Do 3dδ and 4fσ cross in FO¹⁶⁺?

An electron in ℝ³ has H = −½Δ − 9/r_A − 8/r_B in atomic units, with A and B fixed R apart. In ξ = (r_A+r_B)/R and η = (r_B−r_A)/R, the level 3dδ has axial angular momentum m = 2, no node in ξ and no node in η, and 4fσ has m = 0, no node in ξ and 3 nodes in η (the names are those of the united atom). Are their energies E(R) ever equal?

Bounds are rounded outwards (lower ones down, upper ones up). The column "apart by at least" and the percentage come from the printed bounds.

3dδ starts from charge 17's 3d as −289/18 + 14.68R². At large R, 3dδ becomes A's n = 3 parabolic state with n₁ = 0, n₂ = 0, at −9/2. There it is about −9/2 − 8/R.
4fσ starts from charge 17's 4f as −289/32 − (289/140)R². 1sσ, 2pσ, 3dσ and 4fσ never cross, so at large R they end at −81/2 (n = 1 on A), −32 (n = 1 on B), −81/8 (n = 2 on A) and −8 (n = 2 on B), 4fσ with parabolic numbers n₁ = 0, n₂ = 1. There it is about −8 − 9/R − 27/(8R²).
These series put 3dδ lower at small R and 4fσ lower at large R.

With E = −2p²/R², 2r_Ar_B(H−E) is the sum of X = −∂(ξ²−1)∂ + m²/(ξ²−1) + p²(ξ²−1) − 17Rξ on ξ > 1 and Y = −∂(1−η²)∂ + m²/(1−η²) + p²(1−η²) − Rη on |η| < 1. 3dδ pairs X's lowest eigenvalue α with Y's lowest β, and 4fσ the lowest with the fourth. As α + β grows with p and vanishes at the level, a level is above a trial energy exactly when its α + β > 0 there. On Laguerre and Legendre series, X and Y are diagonal plus a sum of squares. Dropping the squares beyond a cut gives exact floors under α and β, and zeroing the coefficients beyond it gives ceilings.
At R = 0.7 and p = 1.7, 3dδ has α ≤ −9.6 and β ≤ 8.5, so α + β ≤ −1.1; 4fσ has α ≥ −12.4 and β ≥ 13.4, so α + β ≥ 1. So 3dδ < −2(1.7/0.7)² < 4fσ.
At R = 1 and p = 2.45, 3dδ has α ≥ −10.1 and β ≥ 11.0, so α + β ≥ 0.9; 4fσ has α ≤ −15.4 and β ≤ 15.1, so α + β ≤ −0.3. So 4fσ < −2(2.45/1)² < 3dδ.
Hence they cross between 0.7 and 1. At 1, cuts at N Laguerre and L Legendre terms give:
N | L | 4fσ | 3dδ | apart by at least | time
2 | 5 | [−15.8, −12.2] | [−11.4, −11.3] | 0.8 | 10 ms
2 | 7 | [−12.72, −12.42] | [−11.39, −11.37] | 1.03 | 10 ms
3 | 7 | [−12.51, −12.47] | [−11.38, −11.37] | 1.09 | 10 ms

Bisecting [0.7, 1], with cuts that enclose each level to 1/30 of their difference before rounding:
R | 3dδ | 4fσ | lower | N, L (each the larger of the two levels')
0.8 | [−12.4, −12.2] | [−11.2, −11.1] | 3dδ | 3, 6
0.9 | [−11.815, −11.814] | [−11.829, −11.828] | 4fσ | 4, 8
0.85 | [−12.06, −12.04] | [−11.50, −11.48] | 3dδ | 3, 6
0.88 | [−11.91, −11.90] | [−11.70, −11.68] | 3dδ | 3, 8
0.89 | [−11.861, −11.859] | [−11.761, −11.759] | 3dδ | 3, 8
0.895 | [−11.838, −11.837] | [−11.795, −11.794] | 3dδ | 4, 8
0.898 | [−11.8237, −11.8236] | [−11.8148, −11.8146] | 3dδ | 4, 8
A crossing lies in [0.898, 0.9], a range of 0.22%. The product RE falls as R grows, by the virial theorem, so the energy there is between 0.9×(−11.815)/0.898 ≥ −11.842 and 0.898×(−11.823)/0.9 ≤ −11.796, using long cuts for 3dδ's floor at 0.9 and its ceiling at 0.898.

There, uncertified, 3dδ has kinetic energy 7.75, ⟨ξ⟩ = 1.90 and ⟨η⟩ = 0.06 in its eigenfunctions of X and Y, and 4fσ has 18.00, 1.48 and −0.02, so the slopes differ by 10.25/0.898 ≈ 11.

Since RE falls, on a stretch [x, y] the difference 3dδ − 4fσ is at least (y × 3dδ's floor at y − x × 4fσ's ceiling at x)/y:
on [1.75, 2.5], (1.75×13.7 − 2.5×7.7)/2.5 ≥ 1.89;
on [1.23, 1.75], (1.23×13.5 − 1.75×9)/1.75 ≥ 0.488;
on [1.06, 1.23], (1.06×12.8 − 1.23×10.5)/1.23 ≥ 0.530;
on [1, 1.06], (1×12.4 − 1.06×11.2)/1.06 ≥ 0.498.
That excludes a crossing from 1 to 2.5.